Ground state of 3 logarithmic charges on the interval (−1, 2) beside 3 fixed charges

3 classical unit charges move on the interval (−1, 2), with the pair energy −ln|x − x′|. Each also has the energy U(x) = −3 ln|x + 1| − 3 ln|x| − (1/2) ln|x − 2|, from a charge 3 fixed at −1, a charge 3 fixed at 0 and a charge 1/2 fixed at 2. Find the lowest energy E₀, and how many charges lie on each side of 0.

Bounds, including the cost of any other n, are rounded outwards (lower ones down, upper ones up). Gaps come from the printed bounds.

With the order fixed, and the number n of charges left of 0, every term is convex, so the energy lies above its tangent plane and a stationary point is that sector's minimum. Following Stieltjes, let y = Π(x − x_i). The force on x_i from the other mobile charges is y″/(2y′), and must equal U′ = −3/(x + 1) − 3/x − (1/2)/(x − 2). So (x³ − x² − 2x)y″ + (13x² − 17x − 12)y′ vanishes at all 3 zeros of y, and is a multiple of y. The leading power fixes the factor as 45x + λ, with λ still free.

Moving 45xy to the left leaves a tridiagonal eigenvalue problem for λ:
1 ↦ −45x
x ↦ −32x² − 17x − 12
x² ↦ −17x³ − 36x² − 28x
x³ ↦ −57x³ − 48x²
The leading minors of λ minus this matrix, by the three-term recursion, are
λ
λ² + 17λ − 540
λ³ + 53λ² − 824λ − 19440
λ⁴ + 110λ³ + 1381λ² − 80280λ − 667440

The last has 4 real roots. Each gives a y with a different n, as isolating its zeros in interval arithmetic shows, so every sector is covered. Σx and E use the unrounded zeros.
λ | Σx | zeros | n | E, at least
−82.777 | −1.516 | −0.728, −0.506, −0.282 | 3 | 16.2438
−43.119 | 0.817 | −0.658, −0.383, 1.858 | 2 | 3.4078
−7.869 | 2.89 | −0.545, 1.524, 1.911 | 1 | −4.5693
23.765 | 4.751 | 1.166, 1.652, 1.933 | 0 | −8.190303
Each sector attains its E, so −8.190303 ≤ E₀ ≤ −8.190302, with n = 0. Any other n costs at least 3.6 more. For n = 0, y ≈ x³ − 4.751x² + 7.373x − 3.723.

Cluster bounds, for comparison. Averaging over all subsets of m charges, E is 6/(m(m − 1)) times the mean energy of a subset in the weaker field tU, with t = (m − 1)/2. The same equation gives a subset's minimum. The last column is the gap per pair, relative to the unit coupling.
m | t | best positions | minimum | factor | lower bound | gap
2 | 1/2 | 1.255, 1.911 | −3.03465 | 3 | −9.104 | 30%